Entropy of a five-state model with exclusions on the square lattice

Each site of the infinite square lattice is in one of the states a, b, c, d, e. Nearest neighbours must form one of the pairs aa, ab, ac, bb, cd, ce, in either order. All allowed configurations have weight 1. Bound κ = lim Z^(1/N), where Z sums these weights on a rectangle of N sites with free boundaries. The entropy per site is ln κ.

Bounds are rounded outwards (lower ones down, upper ones up), and the gaps between them come from the printed numbers.

Let λₙ and μₙ be the growth factors of Z per row on an open strip and on a cylinder, with rows of n sites. Building Z column by column instead uses a matrix S that is symmetric, because the weights are mirror symmetric. Rayleigh's principle for S, with half of a strip as trial vector, gives κ^(n−m) ≥ λₙ/λₘ for odd m < n, and tr Sⁿ gives κⁿ ≤ μₙ for even n (Calkin–Wilf).

Each growth factor is the top eigenvalue of a transfer matrix T. Rows equivalent under spatial symmetry or exchanging d with e form one class, as do those joined by a slash, which continue alike. Entry (i, j) sums the weights of all rows of class j that can follow one of class i. Rows that are forbidden, or that nothing can follow, are left out.

Strip of 1, on a, b, c, d: T = [1 1 1 0; 1 1 0 0; 1 0 0 2; 0 0 1 0] has the characteristic factor x³ − 2x² − 3x + 5, so λ₁ ≈ 2.3772.
Strip of 2, on aa, ab, ac, bb, cd: T = [1 2 2 1 0; 1 2 1 1 0; 1 1 1 0 2; 1 2 0 1 0; 0 0 1 0 2] has the characteristic factor x⁴ − 7x³ + 9x² + 10x − 8, so λ₂ ≈ 4.7210. Closing it changes nothing, so μ₂ = λ₂.
Strip of 3, on aaa, aab, aac, aba, abb, aca, acd, bab, bac, bbb, cac, cdc, dcd/dce: T = [1 2 2 1 2 1 0 1 2 1 1 0 0; 1 2 1 1 2 1 0 1 1 1 0 0 0; 1 1 1 1 1 1 2 0 0 0 0 0 0; 1 2 2 1 2 0 0 1 2 1 1 0 0; 1 2 1 1 2 0 0 1 1 1 0 0 0; 1 2 2 0 0 0 0 1 2 0 1 2 0; 0 0 1 0 0 0 0 0 1 0 1 2 0; 1 2 0 1 2 1 0 1 0 1 0 0 0; 1 1 0 1 1 1 2 0 0 0 0 0 0; 1 2 0 1 2 0 0 1 0 1 0 0 0; 1 0 0 1 0 1 4 0 0 0 0 0 4; 0 0 0 0 0 1 4 0 0 0 0 0 4; 0 0 0 0 0 0 0 0 0 0 1 2 0] maps (260, 223, 137, 243, 206, 166, 46, 196, 123, 179, 96, 44, 19) to (2518, 2162, 1327, 2352, 1996, 1606, 444, 1902, 1190, 1736, 929, 426, 184), so 444/46 ≤ λ₃ ≤ 1902/196. Numerically, λ₃ ≈ 9.6875.
Cylinder of 3, on aaa, aab, aac, abb, bbb: T = [1 3 3 3 1; 1 3 2 3 1; 1 2 2 1 0; 1 3 1 3 1; 1 3 0 3 1] has the characteristic factor x² − 8x − 8, so μ₃ = 4 + 2√6 ≈ 8.8990.
Cylinder of 4, on aaaa, aaab, aaac, aabb, abab, abac, abbb, acac, acdc, bbbb, cdcd/cdce: T = [1 4 4 4 2 4 4 2 0 1 0; 1 4 3 4 2 3 4 1 0 1 0; 1 3 3 2 1 2 1 1 2 0 0; 1 4 2 4 2 2 4 0 0 1 0; 1 4 2 4 2 2 4 1 0 1 0; 1 3 2 2 1 2 1 1 2 0 0; 1 4 1 4 2 1 4 0 0 1 0; 1 2 2 0 1 2 0 1 4 0 4; 0 0 1 0 0 1 0 1 4 0 4; 1 4 0 4 2 0 4 0 0 1 0; 0 0 0 0 0 0 0 1 4 0 4] maps (70, 65, 39, 59, 61, 37, 55, 26, 8, 51, 4) to (1315, 1213, 732, 1111, 1137, 693, 1035, 487, 150, 959, 74), so 74/4 ≤ μ₄ ≤ 1111/59. Numerically, μ₄ ≈ 18.749.

Each eigenvalue lies between a Rayleigh quotient and the largest ratio (Tv)ᵢ/vᵢ of a positive vector (Collatz–Wielandt), and what follows uses those enclosures unrounded, or the exact values. The table takes the best m, and gives the least gap so far in ln κ over the entropy, Δ ≈ 0.731 per site. The time at n = 5 includes finding μ₅.
n | m | κ ≥ | κ ≤ | gap/Δ | time
2 | 1 | 1.9859 | 2.1728 | 12% | <0.01 s
3 | 1 | 2.0187 | – | 10% | <0.01 s
4 | 3 | 2.0696 | 2.0809 | 0.74% | 0.01 s
5 | 3 | 2.0723 | – | 0.57% | 0.03 s
6 | 5 | 2.07644 | 2.07731 | 0.057% | 0.3 s
7 | 5 | 2.07665 | – | 0.043% | 0.4 s
8 | 7 | 2.077002 | 2.077078 | 0.0050% | 12 s

Parity matters here: μ₃^(1/3) = 2.0723 is below κ. The trial vector may also weight the states a, b, c, d, e along each side of the strip: (3, 3, 2, 1, 1) lifts √(λ₃/λ₁) from 2.0187 to 2.0754, and (3, 3, 2, 1, 1) lifts √(λ₅/λ₃) from 2.072336 to 2.077036.

Altogether 2.077036 ≤ κ ≤ 2.077078, so 0.730941 ≤ ln κ ≤ 0.730963. With activities exp(∓0.02) for state a, μ₈ gives κ ≤ 2.054376 and κ ≤ 2.100249. By convexity, with κ ≥ 2.077036, its share ρ of the sites obeys 0.5484 ≤ ρ ≤ 0.5558.